Closed-form bounds for pentaphene in the Hubbard model

The molecule is C₂₂H₁₄, with the SMILES c1ccc2cc3c(ccc4cc5ccccc5cc43)cc2c1. Its 22 carbons, numbered in that order, have one π orbital each, and the 26 bonds are 1–2–…–19, 20–21–22, 1–22, 4–21, 6–19, 7–20, 10–19 and 12–17. The Hamiltonian is H = −t Σ hᵢⱼ + U Σ nᵢ↑nᵢ↓, where hᵢⱼ = Σσ (c†ᵢσ cⱼσ + h.c.) hops along a bond. Here t = 1 and U = 2, so energies are in units of t.

We bracket E₀, the lowest energy of this finite lattice model with 22 π electrons, from the bond graph and its spectrum. Working figures are rounded, while bounds come from interval arithmetic.

Bounds are rounded outwards (lower ones down, upper ones up), and working figures to the nearest. Gaps and percentages come from the printed bounds.

The graph is bipartite, with the 11 atoms 1, 3, 5, 7, 9, 11, 13, 15, 17, 19 and 21 on one sublattice and 11 on the other, so by Lieb's theorem the ground state has spin 0. Its adjacency matrix A has no zero eigenvalues, and the eigenvalues are ±x, where y = x² solves y¹¹ − 26y¹⁰ + 287y⁹ − … − 100 = 0. So x = 2.5146, 2.2838, 2, 1.5970, 1.5035, 1.2890, 1.2354, 1 (twice), 0.5209 and 0.4372. Dropping the repulsion gives E₀ ≥ −2Σx ≥ −30.763.

At half filling the repulsion equals Σ(nᵢ − 1)². Give each atom all of its repulsion and half of each hop. Its d neighbours act as one orbital with hopping √d/2, so that star's lowest energy is 0.5 − √(0.25 + d). With 14 of degree 2 and eight of degree 3, E₀ ≥ −14×1.0000 − 8×1.3028 = −24.4224.

Langer and Mattis's bound splits H − 11 by spin, into two copies of Tσ + 0.5Σsᵢ(nᵢσ − ½), where Tσ is one spin's hopping and sᵢ = 2nᵢ,−σ − 1 = ±1 is conserved. With s the diagonal matrix of those signs, each is at least −½tr√(A² + 0.25 − 0.5(As + sA)). Changing sign on one sublattice reverses only the last term, so by concavity it can be dropped:
E₀ ≥ 11 − tr√(A² + 0.25) ≈ 11 − 2(2.5638 + 2.3379 + 2.0616 + 1.6734 + 1.5845 + 1.3826 + 1.3327 + 2×1.1180 + 0.7220 + 0.6642) = −22.1174, and the certified bound is E₀ ≥ −22.118.

Counting closed walks avoids the eigenvalues. From tr A² = 52, Jensen's inequality gives E₀ ≥ 11 − 22√(26/11 + 0.25) ≥ −24.567. The graph has 26 bonds, 38 two-bond paths, 55 three-bond paths, eight three-armed stars and five 6-cycles, so tr A⁴ = 2×26 + 4×38 = 204 and tr A⁶ = 2×26 + 12×38 + 6×55 + 12×8 + 12×5 = 994. The Gauss rule with these moments of y = x² has nodes at the roots of 446y² − 2815y + 2518, 1.0789 and 5.2327, with weights 15.1957 and 6.8043. It can only overestimate √(y + 0.25), whose fourth derivative is negative, so E₀ ≥ −22.450, which recovers 86% of the 2.449 that Jensen lost.

From above, the free determinant has double occupancy 1/4 on each atom, so E₀ ≤ 11 − 2Σx ≤ −19.762.

The free determinant Φ can also be mixed with Σ(nᵢ↑ − ½)(nᵢ↓ − ½)Φ. Φ's bond orders pᵢⱼ = (sign A)ᵢⱼ are 0.596 (1–2), 0.729 (1–22), 0.728 (2–3), 0.548 (3–4), 0.578 (4–5), 0.498 (4–21), 0.653 (5–6), 0.501 (6–7), 0.435 (6–19), 0.484 (7–8), 0.634 (7–20), 0.790 (8–9), 0.584 (11–12) and 0.545 (12–13) up to symmetry. Before rounding, they have Σp⁴ = 3.770 over all pairs and Σp³ = 5.775 over bonds. By Wick's theorem the new state has norm² v = (22 + 2×3.770)/16 = 1.846, and lies (30.763 + 2×5.775)/(4v) = 5.730 above Φ. This two-state mixture has about −19.763 + 2.865 − √(2.865² + 4v), and gives E₀ ≤ −20.846.

With the two-state mixture, −22.118 ≤ E₀ ≤ −20.846, a gap of 6.1% of that state's binding energy from separate atoms. The ground state is also a trial state at any other U′, with energy E₀ + (U′ − 2)D, where D = Σ⟨nᵢ↑nᵢ↓⟩. Langer and Mattis's bound is −28.175 at U′ = 0.5 and −16.787 at U′ = 4, so (−16.787 + 20.846)/2 ≤ D ≤ (−20.846 + 28.175)/1.5. The mean double occupancy D/22 therefore lies between 0.092 and 0.223.